Zero-point energy of ⁷Li⁷⁴Ge from local energies

The ⁴Σ⁻ state of ⁷Li⁷⁴Ge, not rotating and with electron spin ignored, is modelled in cm⁻¹ on the whole line by

H = −2.631 d²/dx² + V, V = 16560y² − 1100y³ + 1000y⁴, y = 1 − e⁻ˣ < 1.

Here x = 1(r − 2.404) for a bond length r in Å, and the reduced mass 6.4078 u gives the kinetic coefficient K = 2.631. V was fitted to CCSD(T)/def2-TZVPP energies from 2.02 to 3.10 Å (rms error 3 cm⁻¹ about its unrounded minimum) and made to keep a single well outside that range; the rounded numbers define H.

Enclose the lowest eigenvalue E₀, and test the spectroscopic formulas for ⁷Li⁷⁴Ge against it. All claims are about this model, not about experiment.

Bounds, including any figure marked "at least", are rounded outwards (lower ones down, upper ones up). Slacks and percentages come from the printed numbers.

Expanding, V = 16560(x² − 1.066x³ + 0.7434x⁴ + …). Perturbation theory then gives levels Y₀₀ + ωₑ(v + ½) − ωₑxₑ(v + ½)², with ωₑ = 2√(2.631·16560) = 417.465496, ωₑxₑ = 2.676598 and Dunham's constant Y₀₀ = 0.078885.

A Morse curve D(y − η)² has levels (2v + 1)√(KD)(1 − η) − K(v + ½)². With D = 16263 and η = 0.0001, V minus that curve is about −0.0001626 + 3.253y + 297y² − 1100y³ + 1000y⁴, which is at least −0.009 (lowest at y = −0.005). So

E₀ ≥ √(2.631·16263)·0.9999 − 2.631/4 − 0.009 ≥ 206.16.

For A = d/dx + W(y), H = K A†A + U with U = V − KW² + K(1 − y)dW/dy, so E₀ ≥ min U. A linear W repeats the Morse comparison. A term wy² in W would cancel the −1100y³ at w ≈ −2.63, and keeps U bounded below for |w| < √(1000/2.631) = 19.5. Take

W = −0.53314 + 79.38y − 2.63y²,
U ≈ 208.1009 + 0.003437y − 11.96y² − 1.455y³ + 981.8y⁴.

U has minima 208.0650 at y = −0.078 and 208.0641 at y = 0.079, so E₀ ≥ 208.064. That removes 96% of the Morse bound's slack. It is still 0.078 under the best upper bound below, 208.1417287. In an uncertified grid solution the discarded K⟨A†A⟩ accounts for 8.2×10⁻⁵ cm⁻¹, and the rest is the mean of U above the bound.

From above, take φ = exp(−78.85x − 79.4e⁻ˣ). Integrating by parts, 158.8⟨yⁿ⁺¹⟩ = (1.1 − n)⟨yⁿ⟩ + n⟨yⁿ⁻¹⟩, so ⟨y⟩ = 0.006927, ⟨y²⟩ = 0.0063015913, ⟨y³⟩ = 5.153×10⁻⁵ and ⟨y⁴⟩ = 0.00011843. The kinetic energy is 2.631·78.85/2, and

E₀ ≤ ⟨H⟩ ≈ 103.72718 + 104.35435 − 0.05668 + 0.11843, at most 208.1433.

The local energy Hφ/φ ≈ 208.106 + 20.89y − 26.77y² − 1100y³ + 1000y⁴ has variance σ² = 2.0801. Also V ≥ 16270(y − 0.0003)² − 1, which puts E₁ above 613.5. Temple's inequality, E₀ ≥ ⟨H⟩ − σ²/(E₁ − ⟨H⟩), then lowers ⟨H⟩ by 2.0801/(613.5 − 208.1433) ≈ 0.00513, to E₀ ≥ 208.1381.

Now multiply φ by a polynomial F(y). Any positive ψ gives Barta's bound E₀ ≥ min Hψ/ψ, which is the factorization with W = −ψ′/ψ; a linear program chooses F for it. Temple's bound uses the F of lowest energy (Ritz's). Each slack is the distance below 208.1417287, relative to the anharmonic shift |E₀ − ωₑ/2| = 0.591.

degree ≤ | Barta | slack | Temple | slack | Ritz (upper) | time
0 | 52.60 | 26300% | 208.1381 | 0.61% | 208.1433 | 200 ms
2 | 102.22 | 17900% | 208.1385 | 0.55% | 208.1432 | 400 ms
4 | none better | – | 208.1417285 | 3.4×10⁻⁵% | 208.1417288 | 500 ms
6 | none better | – | 208.1417286 | 1.7×10⁻⁵% | 208.1417287 | 800 ms
8 | none better | – | 208.1417286 | 1.7×10⁻⁵% | 208.1417287 | 1.4 s

As x → ∞ (y → 1) the local energy tends to V(1) − Kp² = 16460 − 2.631·78.85² = 102.2245025 for every F that is positive at y = 1, because φ decays faster than the true state. No Barta bound of this form can pass that value.

No Barta bound in the table passes Temple's for φ alone. For ⁷Li⁷⁴Ge the best enclosure is 208.1417286 ≤ E₀ ≤ 208.1417287 cm⁻¹. Hence ωₑ/2 = 208.733 is too high by at least 0.59, ωₑ/2 − ωₑxₑ/4 = 208.0636 is too low by at least 0.078 and ωₑ/2 − ωₑxₑ/4 + Y₀₀ = 208.142484 is too high by at least 0.00075.

Gaps and ratios use the printed bounds unless stated. Intermediate decimals and uncertified values are each rounded from full precision, but the tested formulas use the printed constants. The final lower bound is the table's at degree 6, and the worked certificates are lower rungs.